The band edge of a layered potential

(a) A particle on the line has H = −d²/dx² + V (ħ²/2m = 1). V is periodic, and each period has layers of widths w = (1/4, 1, 1/2) and heights h = (0, 10, 1). Enclose the bottom E₀ of the spectrum.
(b) As in (a), with h = (0, 10, 3).

Bounds are rounded outwards (lower ones down, upper ones up), the free gap is rounded down, and the rank-one test's sum is rounded up. Percentages come from the rounded numbers as printed.

(a) The bottom belongs to a periodic function, and H ≥ V + W′ − W² for any W. The mean of V is μ = (10 + 1/2)/(7/4) = 6, an upper bound. With W′ = μ − V, W passes the interfaces at 0, 3/2, −5/2, 0 plus a constant, so centring it gives E₀ ≥ 6 − 2² = 2.

On one period −d²/dx² ≥ Δ(1 − |1⟩⟨1|), with Δ ≤ 4π²/(Σw)², the free gap, and |1⟩ the normalized constant. By Cauchy–Schwarz, H ≥ E if E < Δ and Σw/(h + Δ − E) ≤ Σw/Δ. Here 64π²/49 > 25/2 = Δ, and E = 17/4 passes the rank-one test: 1/33 + 4/73 + 2/37 ≤ 0.13916 ≤ 7/50. So E₀ ≥ 17/4 = 4.25.

For an upper bound let g be periodic with mean zero and g″ = V − μ, so that ∫Vg = −∫g′². At depth t in each layer, the first-order correction is
  g = 95/224 − 15t/28 − 3t²: ∫g′² = 1443/3136, ∫g² = 3427/143360
  g = 23/224 − 57t/28 + 2t²: ∫g′² = 3139/2352, ∫g² = 9041/107520
  g = 15/224 + 55t/28 − 5t²/2: ∫g′² = 2425/4704, ∫g² = 415/6144
In all ∫g′² = 1035/448, ∫g² = 719/4096 and ∫(V − μ)g² = −519/3584. So 1 + g gives E₀ ≤ 6 + (−1035/448 − 519/3584)/(7/4 + 719/4096) = 12422/2629 < 4.725.

So 4.250 ≤ E₀ ≤ 4.725, a gap of 37% of the depth below V's mean (1.28). Numerically (uncertified) E₀ ≈ 4.7173. On the same scale the lower bounds 2.000 and 4.250 miss it by 212% and 37%, and the upper bounds 6.000 and 4.725 by 100% and 0.60%.

(b) The mean of V is μ = (10 + 3/2)/(7/4) = 46/7, an upper bound. With W′ = μ − V, W passes the interfaces at 0, 23/14, −25/14, 0 plus a constant, so centring it gives E₀ ≥ 46/7 − (12/7)² = 178/49 > 3.632.

Here 64π²/49 > 25/2 = Δ, and E = 41/8 passes the rank-one test: 2/59 + 8/139 + 4/83 ≤ 0.13965 ≤ 7/50. So E₀ ≥ 41/8 = 5.125.

At depth t in each layer, the first-order correction is
  g = 85/224 − 5t/28 − 23t²/7: ∫g′² = 2881/9408, ∫g² = 66823/3010560
  g = 29/224 − 51t/28 + 12t²/7: ∫g′² = 111/112, ∫g² = 15381/250880
  g = 5/224 + 45t/28 − 25t²/14: ∫g′² = 1825/4704, ∫g² = 13175/301056
In all ∫g′² = 755/448, ∫g² = 3649/28672 and ∫(V − μ)g² = −2307/25088. So 1 + g gives E₀ ≤ 46/7 + (−755/448 − 2307/25088)/(7/4 + 3649/28672) < 5.625.

So 5.125 ≤ E₀ ≤ 5.625, a gap of 53% of the depth below V's mean (0.952). Numerically (uncertified) E₀ ≈ 5.6196. On the same scale the lower bounds 3.632 and 5.125 miss it by 209% and 52%, and the upper bounds 6.572 and 5.625 by 100% and 0.57%.